Quantum free energy of a sextic well with a negative quartic term at T = 1/4

With ħ and Boltzmann's constant 1, H = p²/2 + V on the whole line, and V = x⁶ − 2x⁴. Bound F = −T ln Z, where Z = tr e^(−H/T).

Bounds are rounded outwards (lower ones down, upper ones up), and the gaps between them come from the printed numbers, unless stated otherwise.

Take a Gaussian state centred at 0 with variances 1/3 in x and 3/4 in p. By Wick, ⟨x⁶⟩ = 5/9 and ⟨x⁴⟩ = 1/3, so ⟨H⟩ = 3/8 + 5/9 − 2/3 = 19/72. The variances' product is (n + ½)² = 1/4, and that Bose occupation n gives the entropy S = (n + 1)ln(n + 1) − n ln n = 0. Any state has ⟨H⟩ − TS ≥ F (Gibbs–Bogoliubov), so F ≤ 0.2639.

Oscillator states |n⟩ of frequency 3/2 have ⟨H⟩ = (20/27)n³ − (2/9)n² + (97/108)n + 19/72, whose lowest values are 0.264, 1.681, 7.097, 20.958, 47.708. By Peierls's inequality their Boltzmann factors sum to at most Z, so all those with n ≤ 39 together give F ≤ 0.2631.

From below, V = (15/121)x² − 1800/1331 + P with P = (x² + 8/11)(x² − 15/11)² ≥ 0. Dropping P lowers every level, and leaves a harmonic well with floor −1800/1331 and ω² = 30/121. The floor plus T ln(2 sinh(ω/2T)), about −1.3524 + 0.2123, gives F ≥ −1.1401.

Golden–Thompson, tr e^(A+B) ≤ tr e^A e^B, puts F above its classical value: Z ≤ √(T/2π) ∫e^(−V/T). The first factor is 0.19947, and interval arithmetic puts the integral at most 68.43, so F ≥ −0.6535. Keeping ω²x²/2 with the kinetic energy, for ω = 1/2, Mehler's kernel gives Z ≤ √(ω/(2π sinh(ω/T))) ∫exp((κx² − V)/T) with κ = ω²/2 − Tω tanh(ω/2T) ≈ 0.02980. The first factor is 0.14813, and with κ unrounded the integral is at most 79.21, so F ≥ −0.6157.

Jensen's inequality for paths about their centroid (Feynman–Hibbs) smears V with variance 1/(12T) = 1/3 into x⁶ + 3x⁴ + x² − 1/9. The same formula then bounds Z from below, with an integral of at least 1.097344, so F ≤ 0.3798. Binding paths to their centroid with frequency ω = 9/5 (Feynman–Kleinert) cuts the variance to v = (T/ω²)(u coth u − 1) ≈ 0.201032, where u = ω/2T, and adds T ln(sinh u/u) − ω²v/2 ≈ 0.08062. The potential is then about x⁶ + 1.015x⁴ − 0.5938x² − 0.04000. Unrounded, it gives an integral of at least 2.041, so F ≤ 0.2247.

Another split, picked for its gap in a larger basis, is V = (5/3)x² − 100/27 + P with P = (x² + 4/3)(x² − 5/3)². Now keep P, and let Π project on the harmonic well's lowest states. The levels of ΠHΠ bound F from above. Replacing P by the smaller PΠ(ΠPΠ)⁻¹ΠP (Bazley–Fox) bounds it from below, and changes only finitely many harmonic levels, so the rest sum exactly. Gaps are relative to the estimated mean energy above V's minimum, Δ ≈ 1.28.
states | F ≥ | F ≤ | gap/Δ | time
2 | −0.191 | 0.310 | 39% | <0.01 s
4 | −0.144 | 0.216 | 28% | <0.01 s
6 | −0.010 | 0.093 | 8.0% | <0.01 s
8 | 0.041 | 0.090 | 3.8% | <0.01 s
12 | 0.046 | 0.058 | 0.94% | <0.01 s
16 | 0.0526 | 0.0559 | 0.26% | <0.01 s
24 | 0.05338 | 0.05364 | 0.020% | <0.01 s
32 | 0.053448 | 0.053475 | 0.0021% | <0.01 s
With 16 states the first levels lie in [0.061, 0.065], [0.901, 0.908], [2.90, 2.94], [5.59, 5.65], [8.67, 8.96]. With the first split, 12 states would leave an unrounded gap of 57% of Δ.

These are the bounds on F over a range of temperatures, with each simple method's parameters chosen anew.
T | harmonic: F ≥ | classical: F ≥ | Mehler: F ≥ | 32 states | Gaussian: F ≤ | Peierls: F ≤ | Hibbs: F ≤ | Kleinert: F ≤
1 | −1.817 | −0.702 | −0.656 | [−0.339, −0.338] | 0.061 | −0.021 | −0.259 | −0.283
1/2 | −1.311 | −0.542 | −0.501 | [−0.025, −0.024] | 0.240 | 0.230 | 0.150 | 0.089
1/4 | −1.141 | −0.654 | −0.616 | [0.053, 0.054] | 0.264 | 0.264 | 0.380 | 0.225
1/8 | −1.099 | −0.826 | −0.789 | [0.061, 0.062] | 0.264 | 0.264 | 2.237 | 0.259
1/16 | −1.093 | −0.961 | −0.914 | [0.061, 0.062] | 0.264 | 0.264 | 25.214 | 0.263